A one-dimensional mixture of two Bose gases and one Fermi gas with contact repulsion

Spinless particles fill an infinite line, with ħ = 1, total density 1 and pair potentials λc δ(x − x′). We bound the ground-state energy per particle, E, at λ = 0.02, 0.2, 0.5 and 2.

Species | Density | Mass | c with A | c with B | c with C
A (boson) | 0.8 | 1 | 8 | 3 | 3
B (boson) | 0.1 | 1 | 3 | 4 | 4
C (fermion) | 0.1 | 4 | 3 | 4 | –

Bounds on E and e(γ) are rounded outwards (lower ones down, upper ones up). Gaps come from the printed numbers.

A Lieb–Liniger gas of density n, inverse mass μ and coupling g has the energy density μn³e(γ)/2, with γ = g/(μn). Here e rises from γ at weak coupling to π²/3, and is enclosed from its integral equation, at the unrounded γ. The lowest state of any symmetry is bosonic, so this is a lower bound for any set of species that share μ and g. Split H into such pieces, where the μ's of those that hold a species add to at most its 1/mass, and the g's of those that hold a pair to at most its λc. The pieces' energies add to a lower bound. Like fermions never meet, so their coupling counts as ∞.

λ | Piece | n | μ | g | γ | e(γ) ≥ | Energy
0.02 | ABC | 1 | 0.25 | 0.06 | 0.240 | 0.19381 | 0.024226
0.02 | A | 0.8 | 0.75 | 0.1 | 0.167 | 0.13958 | 0.026799
0.02 | B | 0.1 | 0.75 | 0.02 | 0.267 | 0.21280 | 0.000080
So E ≥ 0.05110. Unused coupling: BC 0.02.
0.2 | ABC | 1 | 0.25 | 0.51 | 2.04 | 1.064 | 0.1330
0.2 | AB | 0.9 | 0.077 | 0.09 | 1.30 | 0.7772 | 0.0218
0.2 | A | 0.8 | 0.673 | 1 | 1.86 | 0.9996 | 0.1722
0.2 | B | 0.1 | 0.673 | 0.2 | 2.97 | 1.344 | 0.0005
So E ≥ 0.327. Unused coupling: AC 0.09, BC 0.29.
0.5 | AB | 0.9 | 0.48 | 1.5 | 3.47 | 1.468 | 0.2568
0.5 | AC | 0.9 | 0.25 | 1.41 | 6.27 | 1.953 | 0.1780
0.5 | A | 0.8 | 0.27 | 1.09 | 5.05 | 1.776 | 0.1228
0.5 | B | 0.1 | 0.52 | 0.5 | 9.62 | 2.282 | 0.0006
So E ≥ 0.558. Unused coupling: AC 0.09, BC 2.
2 | ABC | 1 | 0.25 | 3.2 | 12.8 | 2.476 | 0.3095
2 | AB | 0.9 | 0.27 | 2.77 | 11.4 | 2.400 | 0.2362
2 | A | 0.8 | 0.48 | 10.03 | 26.1 | 2.841 | 0.3491
2 | B | 0.1 | 0.48 | 2.03 | 42.3 | 3.000 | 0.0007
So E ≥ 0.895. Unused coupling: AB 0.03, AC 2.8, BC 4.8.

From above, a group of species shares one Lieb–Liniger wavefunction, with μ averaged over its particles and g over its pairs. Groups that overlap are independent, and add the mean field λc n n′ for each two of their species. Separate domains divide the line; n is then the density inside one, and its energy is weighted by its share.

λ | Group | Domain (share) | n | μ | g | γ | e(γ) ≤ | Energy
0.02 | A | 1 (1) | 0.8 | 1 | 0.16 | 0.200 | 0.16463 | 0.042145
0.02 | B | 1 (1) | 0.1 | 1 | 0.08 | 0.800 | 0.53715 | 0.000269
0.02 | C | 1 (1) | 0.1 | 0.25 | ∞ | ∞ | 3.2899 | 0.000411
Mean field adds 0.010400, so E ≤ 0.05323.
0.2 | A | 1 (1) | 0.8 | 1 | 1.6 | 2.00 | 1.051 | 0.2691
0.2 | BC | 1 (1) | 0.2 | 0.625 | ∞ | ∞ | 3.290 | 0.0082
Mean field adds 0.0960, so E ≤ 0.374.
0.5 | A | 1 (1) | 0.8 | 1 | 4 | 5.00 | 1.769 | 0.4529
0.5 | BC | 1 (1) | 0.2 | 0.625 | ∞ | ∞ | 3.290 | 0.0082
Mean field adds 0.2400, so E ≤ 0.702.
2 | AB | 1 (0.93) | 30/31 | 1 | 376/27 | 14.4 | 2.548 | 1.0738
2 | C | 2 (0.07) | 10/7 | 0.25 | ∞ | ∞ | 3.290 | 0.0839
So E ≤ 1.158.

Method | λ = 0.02 | λ = 0.2 | λ = 0.5 | λ = 2
E ≥, pieces of one species (0.02 s per λ) | 0.04282 | 0.270 | 0.454 | 0.699
E ≥, pieces of up to two species (0.06 s) | 0.05075 | 0.326 | 0.558 | 0.894
E ≥, pieces of up to three species (0.07 s) | 0.05110 | 0.327 | 0.558 | 0.895
E ≤, all independent | 0.05323 | 0.375 | 0.715 | 1.740
E ≤, one group | 1.52157 | 1.522 | 1.522 | 1.522
E ≤, all apart | 0.07481 | 0.425 | 0.722 | 1.168
E ≤, best grouping | 0.05323 | 0.374 | 0.702 | 1.158
best gap/upper bound | 4.0% | 13% | 21% | 23%